Levels of a potential that changes its power in two dimensions, bounded by its classical partition function

In the continuum in two dimensions, H = −∇² + V(r) (ħ = 1, mass ½), with V(r) = 4r²/(1 + r). Bound the lowest level E for |m| = 0, 1, 2, 5, 6, 8 and 9, from integrals of the Boltzmann factor e^(−tV). Errors, in brackets, are relative to the kinetic energy.

Bounds are rounded outwards (lower ones down, upper ones up). Errors come from the printed numbers, unless stated otherwise.

Dividing out r^|m| makes each of these levels a ground state in D = 2 + 2|m| dimensions. There the classical partition function is Z = cJ/t^(D/2), with J = ∫r^(D−1) e^(−tV) dr and c = 2^(1−D)/Γ(D/2). Golden–Thompson gives e^(−tE) ≤ Z for every t (Symanzik's bound). One can instead bound the kinetic energy by the density's entropy (log-Sobolev), and then use Gibbs' variational principle. That raises the bound to E ≥ (D ln(e/2) − ln Z)/t, which is exact for an oscillator. For comparison, Hardy's inequality gives E ≥ min[V + 0.25(D − 2)²/r²]. From above, ψ = e^(−tV/2) has the energy ⟨V⟩ + 0.25t²⟨V′²⟩, where V′ = 4r(2 + r)/(1 + r)². Integrals are enclosed in interval arithmetic, and errors are measured from the middle of a validated node count's interval.

For m = 0, D = 2, c = 1/2 and 2.7620 < E < 2.7621, with a kinetic energy near 1.18.
- Symanzik, at t = 1.1: J ≈ 0.2164 and ln Z ≈ −2.319, so E ≥ 2.10 (56%).
- Log-Sobolev, at t = 0.86: J ≈ 0.30072, so tE is at least about 0.6137 + 1.7439, and E ≥ 2.741 (1.8%). Numerically, Gibbs' step causes 79% of the unrounded error.
- The trial state, at t = 0.85: ⟨V⟩ ≈ 1.5985 and ⟨V′²⟩ ≈ 6.84317, so E ≤ 2.835 (6.2%).

The log-Sobolev bound in the other sectors:
|m| | c | t | J | ln Z | lower
1 | 1/8 | 0.96 | 0.19409 | −3.6372 | 5.067 (1.5%)
2 | 1/64 | 1.04 | 0.26636 | −5.5995 | 7.154 (1.3%)
5 | 1/245760 | 1.23 | 6.3971 | −11.7984 | 12.585 (0.89%)
6 | 1/5898240 | 1.3 | 25.728 | −14.1791 | 14.211 (0.83%)
8 | 1/5284823040 | 1.37 | 1178.2 | −18.1497 | 17.279 (0.67%)
9 | 1/190253629440 | 1.4 | 10359 | −20.0907 | 18.734 (0.63%)

The other two lower bounds, the trial state's upper bound, and the true level with its uncertified kinetic energy:
|m| | Hardy | Symanzik | trial state | E between | ⟨T⟩
1 | 2.93 (103%) | 3.92 (56%) | 5.21 (5.3%) | 5.0984 and 5.0985 | 2.11
2 | 5.29 (65%) | 5.57 (56%) | 7.33 (4.8%) | 7.1911 and 7.1912 | 2.91
5 | 11.11 (31%) | 9.89 (56%) | 12.78 (3.1%) | 12.6285 and 12.6286 | 4.90
6 | 12.81 (26%) | 11.20 (56%) | 14.41 (2.8%) | 14.2563 and 14.2564 | 5.48
8 | 15.99 (20%) | 13.66 (56%) | 17.48 (2.4%) | 17.3230 and 17.3231 | 6.57
9 | 17.50 (18%) | 14.83 (56%) | 18.93 (2.1%) | 18.7787 and 18.7788 | 7.08

Hardy beats Symanzik for |m| = 5, 6, 8 and 9, but never beats log-Sobolev here.